A bulk donor with Rashba coupling, in a Zeeman field

In effective atomic units, H = ½p² + 0.2(σ_xp_y − σ_yp_x) − 0.2σ_z − 1/r, with Pauli matrices σ. Enclose E, the second level with J_z = L_z + σ_z/2 = 1/2 and even parity in z, in the 3D continuum.

Bounds are rounded outwards (lower ones down, upper ones up), and each ε up to which W ≥ 0 is proved is rounded down. Gaps and percentages come from the printed numbers.

Without the attraction, H₀ has the lowest band ½p² − √((0.2p_y)² + (0.2p_x)² + 0.2²). At its minimum the spin lies along the field, and the energy is E₀ = −0.2.

Giving 0.41p² to the attraction puts its second level in this sector, n = 2, at −0.125/0.82. Then the band of H₀ − 0.41p² starts at −0.2²/0.36 − 0.18·0.2²/0.08 = −181/900. Together, E ≥ −0.3536.

To prove E ≥ ε, show that H − ε has at most one negative eigenvalue. For a share t of the kinetic energy, write H − ε = [t(p² + λ²)/2 − 1/r] + W. The bracket is diagonal in the Sturmians, which are Coulomb functions with the common exponent λ and ⟨1/r⟩ = 1. Its entries are tλn − 1, with n = radial nodes + ℓ + 1, so only the first few are negative. If W ≥ 0, then W ≥ WP(PWP)⁻¹PW for any projector P (Aronszajn), and with P on a few Sturmians that leaves a finite matrix.

Now P takes all Sturmians with n ≤ N. The upper bound is Rayleigh–Ritz's in the same shells, with its own λ, and both are checked in interval arithmetic.
N | functions | λ | t | lower | upper | gap/binding | seconds, given λ
2 | 3 | 0.55 | 0.86 | −0.3430 | −0.325 | 0.13 | 0.009
3 | 6 | 0.65 | 0.64 | −0.33530 | −0.33480 | 0.0037 | 0.009
5 | 15 | 0.65 | 0.63 | −0.33510236 | −0.33510133 | 7.6e-6 | 0.009
7 | 28 | 0.65 | 0.63 | −0.3351018198 | −0.3351018171 | 2.0e-8 | 0.01
The binding energy obeys 0.1351018171 ≤ E₀ − E ≤ 0.1351018198, and relative gaps use its lower end. The earlier lower bound falls short of the best upper one by 14% (shared kinetic energy).

At N = 3 and λ = 0.65, a small t leaves more Sturmians with tλn < 1, and a large t makes W ≥ 0 fail sooner:
t | 1/(tλ) | W ≥ 0 is proved up to ε = | lower
0.06 | 25.6 | −0.2127 | none found
0.2 | 7.69 | −0.2423 | none found
0.4 | 3.85 | −0.2845 | −0.58
0.64 | 2.40 | −0.3352 | −0.33530
0.81 | 1.90 | −0.3714 | −0.3714

The best Ritz function's moments (uncertified) are ⟨1/r⟩ ≈ 0.263, ⟨r⟩ ≈ 5.59, ⟨σ_xp_y − σ_yp_x⟩ ≈ −0.105 and ⟨σ_z⟩ ≈ 0.966. The weights of ℓ = 0, 1 and 2 are 0.9819, 0.0171 and 9.6e-4.

Other levels, bounded the same way:
sector | level | lower | upper | level − E ≥ | ≤
J_z = −1/2, even in z | 1 | −0.41777 | −0.41776 | −0.08267 | −0.08265
J_z = 3/2, even in z | 1 | −0.34108 | −0.34107 | −0.00598 | −0.00596
J_z = −3/2, even in z | 1 | −0.26905 | −0.26904 | 0.06605 | 0.06607
J_z = 1/2, even in z | 1 | −0.72301 | −0.72299 | −0.38791 | −0.38788

Varying the Zeeman field:
Zeeman field | E₀ | binding at least | at most
0 | −0.02 | 0.13925 | 0.13926
0.1 | −0.1 | 0.14039 | 0.14040
0.2 | −0.2 | 0.13510 | 0.13511
0.4 | −0.4 | 0.13106 | 0.13107
0.8 | −0.8 | 0.12841 | 0.12842
So the binding energy isn't monotonic in it.